Gap of a valence-bond solid of spin 2

An infinite chain repeats the sites A, B, of spins 2, 2. H = Σhᵢ has P(3) + 3P(4) on AB and 3P(3) + 2P(4) on BA, where P(J) projects two neighbours on total spin J. Bound the bulk gap Δ.

All bounds are rounded outwards (lower ones down, upper ones up). The percentage width comes from the printed bounds, as does the percentage after “at least”, which is rounded down.

The ground state Ω has n = 2, 2 spin-½ singlets on AB, BA, which caps J at 2, 2, and is unique by the AKLT argument. With x = Sᵢ·Sᵢ₊₁:
AB: J = 0, 1, 2, 3, 4 has x = −6, −5, −3, 0, 4, so h = −(x + 6)(x + 5)(x + 3)(x − 7)/630
BA: J = 0, 1, 2, 3, 4 has x = −6, −5, −3, 0, 4, so h = −(x + 6)(x + 5)(x + 3)(19x − 84)/2520

Upper bounds. The single mode ΣuᵢSᵢᶻΩ is orthogonal to Ω. Sᵢᶻ raises a bond's total spin J by at most 1, so the bond costs K|uᵢ − uᵢ₊₁|², with K the product of the top J's probability, the mean squared matrix element and the first penalty. Correlations are ⟨SᵢᶻSⱼᶻ⟩ = (Sᵢ+1)(Sⱼ+1)/3 times −n/(n+2) for each bond between.
bond | J: probability | squared element | K | −n/(n+2)
AB | 0: 1/5, 1: 9/20, 2: 7/20 | 2 → 3: 4/5 | 7/25 | −1/2
BA | 0: 1/5, 1: 9/20, 2: 7/20 | 2 → 3: 4/5 | 21/25 | −1/2
For uᵢ = (−1)ⁱ a cell has energy 112/25 and squared norm 16, so Δ ≤ 7/25. Optimizing a plane wave that alters Ω's matrix-product tensors on 1, 2, 3 sites (12, 56, 244 parameters, 0.2 s) gives Δ ≤ 0.204, 0.165, 0.161 at a phase per cell of 0. On 2 sites, waves with Sᶻ = 0, 1, 2 give 0.165, 0.165, 0.444.

On three sites the penalized spins of the two bonds overlap by 6j symbols. The lowest sectors of h₁ + h₂ with several states in which both bonds can be penalized:
sites | total spin | bond spins | overlaps | least nonzero level
ABA | 1 | 3 × 3 | [[1/5]] | 25E² − 100E + 72 = 0, E = (10 − 2√7)/5
ABA | 2 | 3,4 × 3,4 | [[1/2,3√7/70], [3√7/70,1/70]] | 0.6539
ABA | 3 | 3,4 × 3,4 | [[7/10,√21/14], [√21/14,1/14]] | 2450E⁴ − 22050E³ + 64486E² − 67005E + 12960 = 0, E = 0.2475
ABA | 4 | 3,4 × 3,4 | [[1/2,√77/14], [√77/14,3/14]] | 98E³ − 882E² + 2318E − 1845 = 0, E = 1.572
ABA | 5 | 3,4 × 3,4 | [[−1/2,√3/2], [√3/2,1/2]] | 2E² − 18E + 37 = 0, E = (9 − √7)/2
BAB has the same least levels as ABA.
Over all sectors, listed or not, the nonzero levels are at least 0.2475 on ABA and BAB. As H² ≥ Σ(hᵢ + hᵢ₊₁)² − Σhᵢ², and h² is at most its largest weight times h, H² ≥ γH holds with γ, set by AB, equal to 0.2475 + 0.2475 − 3, which is not positive.

Lower bounds. Let εₘ be the least nonzero level of m consecutive terms with open ends. Terms more than 1 apart commute, so their products are ≥ 0, and ‖h‖ ≤ 3. Squaring the block and adding its translates, as Knabe did, then gives Δ ≥ (mεₘ − 3)/(m − 1), which no length below makes positive. More flexibly, a semidefinite program makes Σᵢⱼhᵢhⱼ/(m − |i − j|) − γΣhᵢ/m + Y⊗1 − 1⊗Y ≥ 0 on the block, where Y acts on the excited states of m − 1 terms, within each total spin. Over all translates Y cancels and only distant products are missing, so H² ≥ γH and Δ ≥ γ.
m | largest matrix | εₘ ≥ | its total spin and sites | unknowns in Y | γ | seconds
2 | 5 | 0.2475 | 3, ABA | 4 | fails (≈ −1.2) | 0.04
3 | 17 | 0.2164 | 2, BABA | 66 | fails (≈ −0.033) | 0.1
4 | 70 | 0.2041 | 3, ABABA | 1104 | 0.146 | 1
5 | 295 | 0.1978 | 2, BABABA | – | not run | 0.6

What mattered at m = 4. Each version of that inequality is limited by a worst block state (uncertified), whose products at distance 0, 1, … add up to about the best γ, in units of its energy. With Y = 0 it has 17, 33, 33, 17% of its energy on successive terms (averaged over degenerate states), whereas Y forces equal shares, on average over where the block starts.
version | % of its energy in the leading parts of h | products by distance | γ
Y = 0 | AB(3): 68, BA(3): 26, BA(4): 3, AB(4): 3 | 1.608, −1.999, 0.240, 0.004 | none
no products beyond distance 1 | AB(3): 62, BA(3): 27, AB(4): 6, BA(4): 5 | 1.716, −2.054 | none
full | AB(3): 73, BA(3): 22, BA(4): 3, AB(4): 2 | 1.513, −1.597, 0.224, 0.006 | 0.146

So 0.146 ≤ Δ ≤ 0.161, a width of 9.3% of the upper bound. The bound from the best explicit u above is too high by at least 73%.